The equation of state of the spinless t–V model on the chain

Spinless fermions move on an infinite one-dimensional lattice. The bonds are j–(j+1). Each site has two bonds.

  H = Σ_bonds [−t T_ij + V n_i n_j],

with T_ij = c†_i c_j + h.c. and n_i = c†_i c_i. Here t = 1 and V = −1. Let e(n) be the ground-state energy per site at n fermions per site. What do bounds on it prove about the chemical potential, the charge gap at n = 1/2 and phase separation?

Bounds are rounded outwards (lower ones down, upper ones up), the lines' intercepts down and trial values Φ up. Percentages come from the printed numbers.

Lower bounds come from Anderson's argument. In a symmetry-averaged state equivalent terms have equal means, so one cell of H − μ Σ n_i has the same mean as any cluster operator h with the same total coefficient for each type of term. That mean is at least the lowest level of h over all particle numbers. The coefficients are optimized on the sites 0 1 2 3 4 5, and then on 0 1 2 3 4 5 6 7 8 9 10 11 12, in 1 s a point. Upper bounds are from matrix-product states of bond dimension up to 56. The gap between the two is given relative to the energy that the upper bound gains over uncorrelated sites, filled at random.

At n = 1/2, with sites numbered from 1 as listed, the coefficients on six sites, at μ = −1, round to
  h = −0.19(T_12 + T_56)/2 − 0.48(T_23 + T_45)/2 − 0.33 T_34 − 0.22(n_1 n_2 + n_5 n_6)/2 − 0.45(n_2 n_3 + n_4 n_5)/2 − 0.33 n_3 n_4 + 0.11(n_1 + n_6)/2 + 0.33(n_2 + n_5)/2 + 0.56(n_3 + n_4)/2.
With 0, 1, 2, … fermions the lowest levels are about 0.00, −0.22, −0.299, −0.318, −0.299, −0.22, 0.00. The proved minimum gives e ≥ −0.3183 − 1 × 0.5 = −0.8183.

The table's other lower bounds, including all those on 13 sites, come from separate certificates that are not shown. Unless stated otherwise, what follows uses the better lower bound in each row. Each certificate holds at every density, as a line of slope μ below e(n).
n | lower bound, 6 sites | lower bound, 13 sites | upper bound | uncorrelated sites | gap | the better bound's line
1/5 | −0.3912 | −0.3837 | −0.3814 | −0.0400 | 0.67% | −0.0307 − 1.765n
1/4 | −0.4760 | −0.4691 | −0.4663 | −0.0625 | 0.69% | −0.0609 − 1.633n
1/3 | −0.6123 | −0.5983 | −0.5950 | −0.1111 | 0.68% | −0.1197 − 1.436n
2/5 | −0.6992 | −0.6891 | −0.6854 | −0.1600 | 0.70% | −0.1875 − 1.254n
1/2 | −0.8183 | −0.8026 | −0.7990 | −0.2500 | 0.66% | −0.3026 − n
3/5 | −0.8992 | −0.8891 | −0.8854 | −0.3600 | 0.70% | −0.4415 − 0.746n
2/3 | −0.9457 | −0.9316 | −0.9283 | −0.4444 | 0.68% | −0.5556 − 0.564n
3/4 | −0.9760 | −0.9691 | −0.9663 | −0.5625 | 0.69% | −0.6939 − 0.367n
4/5 | −0.9912 | −0.9837 | −0.9814 | −0.6400 | 0.67% | −0.7957 − 0.235n
Exactly, e(0) = 0 and e(1) = −1.

Since e is convex, its slopes on either side of n lie between those of any chords to a lower and a higher density. The best chords give:
  n = 1/5: μ ≥ (−0.3837 − 0)/0.2 ≥ −1.92 and μ ≤ (−0.4663 + 0.3837)/0.05 ≤ −1.65
  n = 1/4: μ ≥ (−0.4691 + 0.3814)/0.05 ≥ −1.76 and μ ≤ (−0.5950 + 0.4691)/(1/12) ≤ −1.51
  n = 1/3: μ ≥ (−0.5983 + 0.4663)/(1/12) ≥ −1.59 and μ ≤ (−0.6854 + 0.5983)/(1/15) ≤ −1.30
  n = 2/5: μ ≥ (−0.6891 + 0.5950)/(1/15) ≥ −1.42 and μ ≤ (−0.7990 + 0.6891)/0.1 ≤ −1.09
  n = 1/2: μ ≥ (−0.8026 + 0.6854)/0.1 ≥ −1.18 and μ ≤ (−0.8854 + 0.8026)/0.1 ≤ −0.82
  n = 3/5: μ ≥ (−0.8891 + 0.7990)/0.1 ≥ −0.91 and μ ≤ (−0.9283 + 0.8891)/(1/15) ≤ −0.58
  n = 2/3: μ ≥ (−0.9316 + 0.8854)/(1/15) ≥ −0.70 and μ ≤ (−0.9663 + 0.9316)/(1/12) ≤ −0.41
  n = 3/4: μ ≥ (−0.9691 + 0.9283)/(1/12) ≥ −0.49 and μ ≤ (−0.9814 + 0.9691)/0.05 ≤ −0.24
  n = 4/5: μ ≥ (−0.9837 + 0.9663)/0.05 ≥ −0.35 and μ ≤ (−1 + 0.9837)/0.2 ≤ −0.08
The charge gap at n = 1/2, the jump of the slope, is at most −0.82 + 1.18 = 0.36. Chords cannot show that it is positive.

If two densities coexist, e is linear between them. That rules out these pairs, and any that enclose them:
  0 and 1/4: mixed with weights 1/5 and 4/5, they have energy at least −0.3753, but e(1/5) ≤ −0.3814;
  1/5 and 1/3: mixed with weights 5/8 and 3/8, they have energy at least −0.4642, but e(1/4) ≤ −0.4663;
  1/4 and 2/5: mixed with weights 4/9 and 5/9, they have energy at least −0.5914, but e(1/3) ≤ −0.5950;
  1/3 and 1/2: mixed with weights 3/5 and 2/5, they have energy at least −0.6801, but e(2/5) ≤ −0.6854;
  2/5 and 3/5: mixed with weights 1/2 and 1/2, they have energy at least −0.7891, but e(1/2) ≤ −0.7990;
  1/2 and 2/3: mixed with weights 2/5 and 3/5, they have energy at least −0.8800, but e(3/5) ≤ −0.8854;
  3/5 and 3/4: mixed with weights 5/9 and 4/9, they have energy at least −0.9247, but e(2/3) ≤ −0.9283;
  2/3 and 4/5: mixed with weights 3/8 and 5/8, they have energy at least −0.9642, but e(3/4) ≤ −0.9663;
  3/4 and 1: mixed with weights 4/5 and 1/5, they have energy at least −0.9753, but e(4/5) ≤ −0.9814.

At a given μ the density minimizes e − μn. A line a + sn and a trial value Φ of e − μn then require a + (s − μ)n ≤ Φ.
  At μ = −1.5 the state with n = 1/3 reaches −0.0950, so n ≥ (−0.0950 + 0.0609)/(−1.633 + 1.5) ≥ 0.25 and n ≤ (−0.0950 + 0.1875)/(−1.254 + 1.5) ≤ 0.38.
  At μ = −1.2 the state with n = 2/5 reaches −0.2054, so n ≥ (−0.2054 + 0.1197)/(−1.436 + 1.2) ≥ 0.36 and n ≤ (−0.2054 + 0.3026)/(−1 + 1.2) ≤ 0.49.
  At μ = −0.8 the state with n = 3/5 reaches −0.4054, so n ≥ (−0.4054 + 0.3026)/(−1 + 0.8) ≥ 0.51 and n ≤ (−0.4054 + 0.5556)/(−0.564 + 0.8) ≤ 0.64.
  At μ = −0.5 the state with n = 2/3 reaches −0.5949, so n ≥ (−0.5949 + 0.4415)/(−0.746 + 0.5) ≥ 0.62 and n ≤ (−0.5949 + 0.6939)/(−0.367 + 0.5) ≤ 0.75.